A sum of squares for two coupled anharmonic coordinates

(a) A particle in two dimensions has H = −∇² + V with V = 2x⁴ + 9x²y² + y⁴/4 − xy²/2 (ħ²/2m = 1). E₀ is its lowest energy. Enclose E₀ between a sum of squares and a Gaussian.
(b) As in (a), with V = 2x⁴ + 9x²y² + y⁴/4 − xy².
(c) As in (a), with V = 2x⁴ + 9x²y² + y⁴/4 − 4xy².

Bounds are rounded outwards (lower ones down, upper ones up). Gaps and percentages come from the rounded numbers as printed.

(a) For any real vector field W, H = ΣAᵢ†Aᵢ + U with Aᵢ = ∂ᵢ + Wᵢ and U = V + div W − |W|². So E₀ ≥ min U.

W = (2x/3, 2y/3) has div W = 4/3 and |W|² = 4x²/9 + 4y²/9, so
  U = 2x⁴ + 9x²y² + y⁴/4 − xy²/2 − 4x²/9 − 4y²/9 + 4/3
    = 2(x² + y²/4 − 13/36)² + (1/8)(y² − 2x − 1/3)² + 8x²y² + (1/2)(x − 1/6)² + 677/648
and E₀ ≥ 677/648 > 1.04.

W = (5x/3, y) has div W = 8/3 and |W|² = 25x²/9 + y², so
  U = 2x⁴ + 9x²y² + y⁴/4 − xy²/2 − 25x²/9 − y² + 8/3
    = 2(x² + y²/3 − 253/360)² + (1/36)(y² − 77/60)² + (23/3)(xy − 3y/92)² + x²/30 + y²/5520 + 2613/1600
and E₀ ≥ 2613/1600 > 1.63.

Upper bound. Let ψ² be Gaussian with variances (α, β) and mean (x₀, 0), so that its kinetic energy is 1/(4α) + 1/(4β). Here ⟨V⟩ = 2x₀⁴ + 12x₀²α + 6α² + 9x₀²β + 9αβ + 3β²/4 − x₀β/2. With α = 1/5, β = 2/5 and x₀ = 0, E₀ ≤ (5/4 + 5/8) + (6/25 + 18/25 + 3/25) = 591/200 < 2.96.

So 1.63 ≤ E₀ ≤ 2.96, a gap of 47% of the zero-point energy (2.84). Numerically (uncertified) E₀ ≈ 2.837. On the same scale the lower bounds 1.04 and 1.63 miss it by 63% and 43%, and the upper by 4.3%.

(b) W = (2x/3, 2y/3) has div W = 4/3 and |W|² = 4x²/9 + 4y²/9, so
  U = 2x⁴ + 9x²y² + y⁴/4 − xy² − 4x²/9 − 4y²/9 + 4/3
    = 2(x² + y²/4 − 5/18)² + (1/8)(y² − 4/3)² + 8(xy − y/16)² + 2x²/3 + 13y²/96 + 155/162
and E₀ ≥ 155/162 > 0.95.

W = (5x/4, 3y/4) has div W = 2 and |W|² = 25x²/16 + 9y²/16, so
  U = 2x⁴ + 9x²y² + y⁴/4 − xy² − 25x²/16 − 9y²/16 + 2
    = 2(x² + y²/4 − 129/320)² + (1/8)(y² − 67/80)² + 8(xy − y/16)² + x²/20 + 3y²/160 + 8127/5120
and E₀ ≥ 8127/5120 > 1.58.

Upper bound. Here ⟨V⟩ = 2x₀⁴ + 12x₀²α + 6α² + 9x₀²β + 9αβ + 3β²/4 − x₀β. With α = 1/5, β = 2/5 and x₀ = 0, E₀ ≤ (5/4 + 5/8) + (6/25 + 18/25 + 3/25) = 591/200 < 2.96.

So 1.58 ≤ E₀ ≤ 2.96, a gap of 49% of the zero-point energy (2.83). Numerically (uncertified) E₀ ≈ 2.832. On the same scale the lower bounds 0.95 and 1.58 miss it by 67% and 44%, and the upper by 4.5%.

(c) W = (x/2, y/2) has div W = 1 and |W|² = x²/4 + y²/4, so
  U = 2x⁴ + 9x²y² + y⁴/4 − 4xy² − x²/4 − y²/4 + 1
    = 2(x² + y²/8 − 3/16)² + (7/32)(y² − 3/2)² + (17/2)(xy − 4y/17)² + x²/2 + y²/34 + 7/16
and E₀ ≥ 7/16 > 0.43.

W = (3x/2, y/2) has div W = 2 and |W|² = 9x²/4 + y²/4, so
  U = 2x⁴ + 9x²y² + y⁴/4 − 4xy² − 9x²/4 − y²/4 + 2
    = 2(x² + y²/4 − 9/16)² + (1/8)(y² − 3/4)² + 8(xy − y/4)² + 83/64
and E₀ ≥ 83/64 > 1.29.

Upper bound. Here ⟨V⟩ = 2x₀⁴ + 12x₀²α + 6α² + 9x₀²β + 9αβ + 3β²/4 − 4x₀β. With α = 1/5, β = 2/5 and x₀ = 1/5, E₀ ≤ (5/4 + 5/8) + (212/625 + 108/125 + 3/25 − 8/25) = 14391/5000 < 2.88.

So 1.29 ≤ E₀ ≤ 2.88, a gap of 54% of the zero-point energy (2.92). Numerically (uncertified) E₀ ≈ 2.732. On the same scale the lower bounds 0.43 and 1.29 miss it by 79% and 49%, and the upper by 5.1%.